Ground-state bootstrap of a Kerr oscillator with one-photon driving

A bosonic mode a has, with no cut-off on the number of quanta,
  H = a†²a² − 3a†a − 3(a† + a).
Bound its lowest eigenvalue E₀ on both sides.

Bounds, including derived ones, are rounded outwards (lower ones down, upper ones up). Widths and growth factors come from the printed numbers, and keep two significant digits.

Means are taken in a ground state, averaged over complex conjugation, so they are real. The equation of motion is
  [a, H] = 2a†a² − 3a − 3
For y(m, n) = ⟨a†ᵐaⁿ⟩, stationarity is the recursion
  2(m − n) y(m + 1, n + 1) + (m − n)(m + n − 4) y(m, n) + 3n y(m, n − 1) − 3m y(m − 1, n) = 0
Some of its first cases, as ⟨[O, H]⟩ = 0, are
  O = a: 2⟨a†a²⟩ − 3⟨a⟩ − 3 = 0
  O = a²: 4⟨a†a³⟩ − 4⟨a²⟩ − 6⟨a⟩ = 0
  O = a†a²: 2⟨a†²a³⟩ − ⟨a†a²⟩ + 3⟨a²⟩ − 6⟨a†a⟩ = 0
  O = a³: 6⟨a†a⁴⟩ − 3⟨a³⟩ − 9⟨a²⟩ = 0
No operator lowers the ground energy, so ⟨O†[H, O]⟩ ≥ 0:
  O = a: −2⟨a†²a²⟩ + 3⟨a†a⟩ + 3⟨a⟩ ≥ 0
  O = a†: 2⟨a†²a²⟩ + ⟨a†a⟩ − 3⟨a⟩ − 3 ≥ 0
  O = a†a: 3⟨a⟩ ≥ 0
  O = a²: −4⟨a†³a³⟩ + 4⟨a†²a²⟩ + 6⟨a†a²⟩ ≥ 0
  O = a†²: 4⟨a†³a³⟩ + 20⟨a†²a²⟩ − 6⟨a†a²⟩ + 8⟨a†a⟩ − 12⟨a⟩ − 8 ≥ 0

For a short certificate, H equals −11.92 + v†Gv, where the positive pivots of G's Gaussian elimination show that it is a sum of squares:
  v = (a², a†a, a, a†, 1), G = [0.168, 0, −0.442, 0, 0.363; 0, 0.832, 0.82, −0.378, −3; −0.442, 0.82, 1.991, −0.363, −3.96; 0, −0.378, −0.363, 0.177, 1.338; 0.363, −3, −3.96, 1.338, 11.743], pivots ≈ 0.17, 0.83, 0.020, 6.9×10⁻⁴, 0.020
So E₀ ≥ −11.92.

By themselves, squares O†O with O above degree 2 add nothing, since their leading terms can't cancel. They count in the rows that impose both ⟨O†O⟩ ≥ 0 and ⟨O†[H, O]⟩ ≥ 0. The table has the least and greatest ⟨H⟩ that the constraints allow, for all O up to a degree, from exactly checked semidefinite duals. The width between them is relative to 1.14, the best upper bound's gain over the best coherent state, whose energy is about −10.739.

constraints | free moments | lower | upper | width | seconds
squares only | 8 | −11.8823 | none | — | 0.01
both, degree 2 | 7 | −11.8823 | −11.160 | 0.63 | 0.02
both, degree 3 | 10 | −11.8792421 | −11.879157 | 7.5×10⁻⁵ | 0.04
both, degree 4 | 13 | −11.87924006 | −11.87924005 | 8.8×10⁻⁹ | 0.05

A trial state with 70 oscillator states gives E₀ ≤ −11.87924005. With constraints left out at degree 3, each bound's distance from the opposite end of the best interval, [−11.87924006, −11.87924005], grows by the factor in brackets:

restriction | lower | upper
O above degree 2 only annihilates | −11.8806 (×660) | −11.842 (×450)
O above degree 2 has at most one creation operator | −11.88013 (×430) | −11.849 (×360)
⟨O†[H, O]⟩ ≥ 0 only to degree 2, stationarity kept | −11.87950 (×130) | −11.868 (×140)
⟨O†O⟩ only to degree 2 | −11.8807 (×710) | −11.864 (×180)

With ⟨H⟩ at most the trial state's energy, the constraints bound other means, beside uncertified values.

mean of | certified at degree 3 | an optimum with squares only
a†a | [2.76228, 2.76230] | 2.76
a†²a² | [5.89221, 5.89228] | 5.89
a† + a | [3.16153, 3.16155] | 3.16
a†² + a² | [4.04463, 4.04466] | 4.04

The best coherent state, rounded to a = 1.6, gives E₀ ≤ −10.726. On the Fock states |1⟩, |2⟩, |3⟩, |4⟩, |5⟩,
  H = [−3, −3√2, 0, 0, 0; −3√2, −4, −3√3, 0, 0; 0, −3√3, −3, −6, 0; 0, 0, −6, 0, −3√5; 0, 0, 0, −3√5, 5],
and the vector (0.44, 0.92, 1, 0.66, 0.27) gives E₀ ≤ −11.73. The ratio ⟨a†²a²⟩/⟨a†a⟩² is in [0.7722, 0.7723], so the number distribution is narrower than Poisson's. The variance of a + a† is in [0.5737, 0.5740], below the vacuum's 1.